Solvable potentials from below for a quadratic-plus-quartic potential in five dimensions

(a) A particle in five dimensions has H = −∇² + V with V = r⁴ − r²/4 (ħ²/2m = 1). E₀ < E₁ < … are its levels with angular momentum ℓ = 3. Bound the first levels from below, each by its own solvable potential, and enclose the spacing E₁ − E₀.
(b) As in (a), with V = r⁴ − r²/2.
(c) As in (a), with V = r⁴ − 2r².

Bounds are rounded outwards (lower ones down, upper ones up). Percentages and bounds on E₁ − E₀ come from the rounded numbers as printed.

(a) Writing ψ = r³Yf(r), with Y a spherical harmonic, makes f a radial function in 11 dimensions, with ∇²f = f″ + 10f′/r and weight r¹⁰.

By the min–max principle, V ≥ V₀ + C everywhere puts each level at least C above the matching level of V₀. The best V₀ can differ for each n.

Level n = 0. The harmonic potential V₀ = 81r²/16 has levels eₙ = (9/4)(4n + 11). Since
  V − V₀ + 64/9 = r⁴ − 85r²/16 + 64/9 = (r² − 8/3)² + r²/48 ≥ 0
min–max gives E₀ ≥ 99/4 − 64/9 = 635/36.

Level n = 1. The harmonic potential V₀ = 25r²/4 has levels eₙ = (5/2)(4n + 11). Since
  V − V₀ + 53/5 = r⁴ − 13r²/2 + 53/5 = (r² − 13/4)² + 3/80 ≥ 0
min–max gives E₁ ≥ 75/2 − 53/5 = 269/10.

Level n = 2. With the same comparison to V₀ = 25r²/4, min–max gives E₂ ≥ 95/2 − 53/5 = 369/10.

Upper bounds. The eigenvalues of H on any two-dimensional subspace, its Ritz values, lie above E₀ and E₁ in turn. Take φ = r e^(−3r²/2) and the orthogonal χ = (r² − 13/6)φ. Matrix elements are taken as (g, Hh) = ∫(g′h′ + Vgh). Averaging over the normalized φ², ⟨rⁿ⁺²⟩/⟨rⁿ⟩ = (n + 13)/6, so ⟨1/r²⟩ = 6/11, ⟨r²⟩ = 13/6, ⟨r⁴⟩ = 65/12, ⟨r⁶⟩ = 1105/72 and ⟨r⁸⟩ = 20995/432. Then
  (φ, Hφ) = ⟨r⁴ + 35r²/4 − 6 + 1/r²⟩ = 65/12 + 455/24 − 6 + 6/11 = 1665/88
  (φ, Hχ) = ⟨r⁶ + 79r⁴/12 − 743r²/24 + 16 − 13/(6r²)⟩ = 1105/72 + 5135/144 − 9659/144 + 16 − 13/11 = −991/792
  (χ, Hχ) = ⟨r⁸ + 53r⁶/12 − 461r⁴/9 + 14699r²/144 − 247/6 + 169/(36r²)⟩ = 20995/432 + 58565/864 − 29965/108 + 191087/864 − 247/6 + 169/66 = 102115/4752
  ‖χ‖² = ⟨r⁴ − 13r²/3 + 169/36⟩ = 65/12 − 169/18 + 169/36 = 13/18
The Ritz values solve (E − 1665/88)(E − 7855/264) = 982081/453024, so E₀ ≤ 6425/264 − √((65/12)² + 982081/453024) < 18.8 and E₁ ≤ 6425/264 + √((65/12)² + 982081/453024) < 30.0.

So 17.6 ≤ E₀ ≤ 18.8 and 26.9 ≤ E₁ ≤ 30.0, which gives 8.1 ≤ E₁ − E₀ ≤ 12.4. Numerically (not certified) the levels are 18.71, 29.81 and 41.82, so the lower bounds 17.6, 26.9 and 36.9 miss by 10%, 26% and 44% of the first spacing.

(b) Level n = 0. The harmonic potential V₀ = 81r²/16 has levels eₙ = (9/4)(4n + 11). Since
  V − V₀ + 31/4 = r⁴ − 89r²/16 + 31/4 = (r² − 89/32)² + 15/1024 ≥ 0
min–max gives E₀ ≥ 99/4 − 31/4 = 17.

Level n = 1. The harmonic potential V₀ = 25r²/4 has levels eₙ = (5/2)(4n + 11). Since
  V − V₀ + 57/5 = r⁴ − 27r²/4 + 57/5 = (r² − 27/8)² + 3/320 ≥ 0
min–max gives E₁ ≥ 75/2 − 57/5 = 261/10.

Level n = 2. With the same comparison to V₀ = 25r²/4, min–max gives E₂ ≥ 95/2 − 57/5 = 361/10.

Upper bounds. Take φ = r^(3/2) e^(−3r²/2) and the orthogonal χ = (r² − 7/3)φ. Averaging over the normalized φ², ⟨rⁿ⁺²⟩/⟨rⁿ⟩ = (n + 14)/6, so ⟨1/r²⟩ = 1/2, ⟨r²⟩ = 7/3, ⟨r⁴⟩ = 56/9, ⟨r⁶⟩ = 56/3 and ⟨r⁸⟩ = 560/9. Then
  (φ, Hφ) = ⟨r⁴ + 17r²/2 − 9 + 9/(4r²)⟩ = 56/9 + 119/6 − 9 + 9/8 = 1309/72
  (φ, Hχ) = ⟨r⁶ + 37r⁴/6 − 209r²/6 + 105/4 − 21/(4r²)⟩ = 56/3 + 1036/27 − 1463/18 + 105/4 − 21/8 = −133/216
  (χ, Hχ) = ⟨r⁸ + 23r⁶/6 − 497r⁴/9 + 4627r²/36 − 147/2 + 49/(4r²)⟩ = 560/9 + 644/9 − 27832/81 + 32389/108 − 147/2 + 49/8 = 14707/648
  ‖χ‖² = ⟨r⁴ − 14r²/3 + 49/9⟩ = 56/9 − 98/9 + 49/9 = 7/9
The Ritz values solve (E − 1309/72)(E − 2101/72) = 2527/5184, so E₀ ≤ 1705/72 − √((11/2)² + 2527/5184) < 18.2 and E₁ ≤ 1705/72 + √((11/2)² + 2527/5184) < 29.3.

So 17.0 ≤ E₀ ≤ 18.2 and 26.1 ≤ E₁ ≤ 29.3, which gives 7.9 ≤ E₁ − E₀ ≤ 12.3. Numerically (not certified) the levels are 18.10, 29.11 and 41.02, so the lower bounds 17.0, 26.1 and 36.1 miss by 10%, 27% and 45% of the first spacing.

(c) Level n = 0. The harmonic potential V₀ = 4r² has levels eₙ = 2(4n + 11). Since
  V − V₀ + 9 = r⁴ − 6r² + 9 = (r² − 3)² ≥ 0
min–max gives E₀ ≥ 22 − 9 = 13.

Level n = 1. With the same comparison to V₀ = 4r², min–max gives E₁ ≥ 30 − 9 = 21.

Level n = 2. The harmonic potential V₀ = 25r²/4 has levels eₙ = (5/2)(4n + 11). Since
  V − V₀ + 137/8 = r⁴ − 33r²/4 + 137/8 = (r² − 33/8)² + 7/64 ≥ 0
min–max gives E₂ ≥ 95/2 − 137/8 = 243/8.

Upper bounds. Take φ = r² e^(−3r²/2) and the orthogonal χ = (r² − 5/2)φ. Averaging over the normalized φ², ⟨rⁿ⁺²⟩/⟨rⁿ⟩ = (n + 15)/6, so ⟨1/r²⟩ = 6/13, ⟨r²⟩ = 5/2, ⟨r⁴⟩ = 85/12, ⟨r⁶⟩ = 1615/72 and ⟨r⁸⟩ = 11305/144. Then
  (φ, Hφ) = ⟨r⁴ + 7r² − 12 + 4/r²⟩ = 85/12 + 35/2 − 12 + 24/13 = 2251/156
  (φ, Hχ) = ⟨r⁶ + 9r⁴/2 − 71r²/2 + 38 − 10/r²⟩ = 1615/72 + 255/8 − 355/4 + 38 − 60/13 = −124/117
  (χ, Hχ) = ⟨r⁸ + 2r⁶ − 211r⁴/4 + 599r²/4 − 115 + 25/r²⟩ = 11305/144 + 1615/36 − 17935/48 + 2995/8 − 115 + 150/13 = 19315/936
  ‖χ‖² = ⟨r⁴ − 5r² + 25/4⟩ = 85/12 − 25/2 + 25/4 = 5/6
The Ritz values solve (E − 2251/156)(E − 3863/156) = 30752/22815, so E₀ ≤ 1019/52 − √((31/6)² + 30752/22815) < 14.4 and E₁ ≤ 1019/52 + √((31/6)² + 30752/22815) < 24.9.

So 13.0 ≤ E₀ ≤ 14.4 and 21.0 ≤ E₁ ≤ 24.9, which gives 6.6 ≤ E₁ − E₀ ≤ 11.9. Numerically (not certified) the levels are 14.24, 24.70 and 36.05, so the lower bounds 13.0, 21.0 and 30.3 miss by 12%, 35% and 55% of the first spacing.